A trapped atom with Weyl spin–orbit coupling

A spin-½ particle in three continuum dimensions has H = ½p² + ½r² + 2σ·p, with Pauli matrices σ and ħ = m = 1. Enclose E, the second level of total angular momentum J = 5/2.

Bounds, including intermediate ones, are rounded outwards (lower ones down, upper ones up). Relative gaps and percentages come from the printed numbers.

The oscillator states (n, ℓ) in this sector have ℓ = 2 or 3, and energy 2n + ℓ + 3/2. The term in σ·p joins (n, 2) to (n, 3), with the squared element 4(n + 7/2), and (n, 3) to (n + 1, 2), with 4(n + 1). The sector is a chain with energies aᵢ and bonds bᵢ from i to i + 1:
i | n, ℓ | aᵢ | bᵢ²
0 | 0, 2 | 3.5 | 14
1 | 0, 3 | 4.5 | 4
2 | 1, 2 | 5.5 | 18
3 | 1, 3 | 6.5 | 8
4 | 2, 2 | 7.5 | 22
5 | 2, 3 | 8.5 | 12
6 | 3, 2 | 9.5 | 26
7 | 3, 3 | 10.5 | 16
8 | 4, 2 | 11.5 | 30
9 | 4, 3 | 12.5 | 20
10 | 5, 2 | 13.5 | 34
11 | 5, 3 | 14.5 | 24
12 | 6, 2 | 15.5 | 38
13 | 6, 3 | 16.5 | 28

Cutting the chain gives upper bounds. For lower bounds, Cauchy–Schwarz trades each bond b of the tail for shifts −w and −b²/w of its two sites. If the tail then stays above ε, there are at most as many levels below ε as negative pivots dᵢ = aᵢ − ε − bᵢ²/dᵢ₊₁.

Keep 6 sites, with w alternating between 2.4 and 3.6 from b₅ on. Site 6 becomes 9.5 − 3.6 − 12/2.4 ≥ 0.90, and site 7 becomes 10.5 − 2.4 − 26/3.6 ≥ 0.87. Every two sites these rise by 0.33 and 0.89. At ε = 0.82:
  d₅ = 7.68 − 2.4 ≈ 5.28
  d₄ = 6.68 − 22/5.28 ≈ 2.5133
  d₃ = 5.68 − 8/2.5133 ≈ 2.497
  d₂ = 4.68 − 18/2.497 ≈ −2.529
  d₁ = 3.68 + 4/2.529 ≈ 5.262
  d₀ = 2.68 − 14/5.262 ≈ 0.019
With one negative pivot, E ≥ 0.82. The plain cut at ε = 1.13 has
  d₅ = 7.37
  d₄ = 6.37 − 22/7.37 ≈ 3.3849
  d₃ = 5.37 − 8/3.3849 ≈ 3.0066
  d₂ = 4.37 − 18/3.0066 ≈ −1.617
  d₁ = 3.37 + 4/1.617 ≈ 5.844
  d₀ = 2.37 − 14/5.844 ≈ −0.026
With two negative pivots, E ≤ 1.13.

Keep 12 sites, with w alternating between 2.1 and 2.9 from b₁₁ on. Site 12 becomes 15.5 − 2.9 − 24/2.1 ≥ 1.17142, and site 13 becomes 16.5 − 2.1 − 38/2.9 ≥ 1.29655. Every two sites these rise by 0.095 and 0.62. At ε = 0.84186:
  d₁₁ = 13.65814 − 2.1 ≈ 11.55814
  d₁₀ = 12.65814 − 34/11.55814 ≈ 9.71649022
  d₉ = 11.65814 − 20/9.71649022 ≈ 9.59978358
  d₈ = 10.65814 − 30/9.59978358 ≈ 7.53306955
  d₇ = 9.65814 − 16/7.53306955 ≈ 7.53417182
  d₆ = 8.65814 − 26/7.53417182 ≈ 5.20719667
  d₅ = 7.65814 − 12/5.20719667 ≈ 5.35363707
  d₄ = 6.65814 − 22/5.35363707 ≈ 2.54878411
  d₃ = 5.65814 − 8/2.54878411 ≈ 2.51938848
  d₂ = 4.65814 − 18/2.51938848 ≈ −2.4864509
  d₁ = 3.65814 + 4/2.4864509 ≈ 5.2668587
  d₀ = 2.65814 − 14/5.2668587 ≈ 0.0000091
With one negative pivot, E ≥ 0.84186. The plain cut at ε = 0.84214 has
  d₁₁ = 13.65786
  d₁₀ = 12.65786 − 34/13.66 ≈ 10.17
  d₉ = 11.65786 − 20/10.17 ≈ 9.691
  d₈ = 10.65786 − 30/9.691 ≈ 7.5622
  d₇ = 9.65786 − 16/7.5622 ≈ 7.5421
  d₆ = 8.65786 − 26/7.5421 ≈ 5.2105
  d₅ = 7.65786 − 12/5.2105 ≈ 5.3548
  d₄ = 6.65786 − 22/5.3548 ≈ 2.5494
  d₃ = 5.65786 − 8/2.5494 ≈ 2.5199
  d₂ = 4.65786 − 18/2.5199 ≈ −2.4853
  d₁ = 3.65786 + 4/2.4853 ≈ 5.267324
  d₀ = 2.65786 − 14/5.267324 ≈ −0.000036
With two negative pivots, E ≤ 0.84214.

In exact arithmetic, with gaps relative to the oscillator energy 1:
sites | first w | lower | upper | relative gap | seconds
2 | 2.3 | −0.4 | 7.8 | 8.2 | 0.03
3 | 4.8 | −0.2 | 5.1 | 5.3 | 0.03
4 | 2.9 | 0.4 | 2.1 | 1.7 | 0.03
5 | 4.5 | 0.71 | 1.53 | 0.82 | 0.03
6 | 2.4 | 0.82 | 1.13 | 0.31 | 0.04
8 | 2.2 | 0.839 | 0.890 | 0.051 | 0.04
10 | 2.1 | 0.8417 | 0.8465 | 0.0048 | 0.04
12 | 2.1 | 0.84186 | 0.84214 | 2.8e-4 | 0.04
15 | 2.7 | 0.8418743 | 0.8418762 | 1.9e-6 | 0.04
18 | 2 | 0.8418743776 | 0.8418743821 | 4.5e-9 | 0.04

The eigenstate's weights on sites 0 to 11 are about 0.1849, 0.0933, 0.0604, 0.1712, 0.2109, 0.1619, 0.0716, 0.0328, 0.0092, 0.0030, 6.3e-4 and 1.6e-4 (uncertified). Second-order perturbation theory from site 1 gives 4.5 + 14/1 − 4/1 ≈ 14.500, which is above the best upper bound by 1370% of 1.

The lowest level at four values of J:
J | without σ·p | lower | upper
1/2 | 1.5 | −1.32489 | −1.32488
3/2 | 2.5 | −0.96247 | −0.96245
5/2 | 3.5 | −0.50001 | −0.49999
7/2 | 4.5 | 0.02666 | 0.02667
Of these, J = 1/2 is the lowest.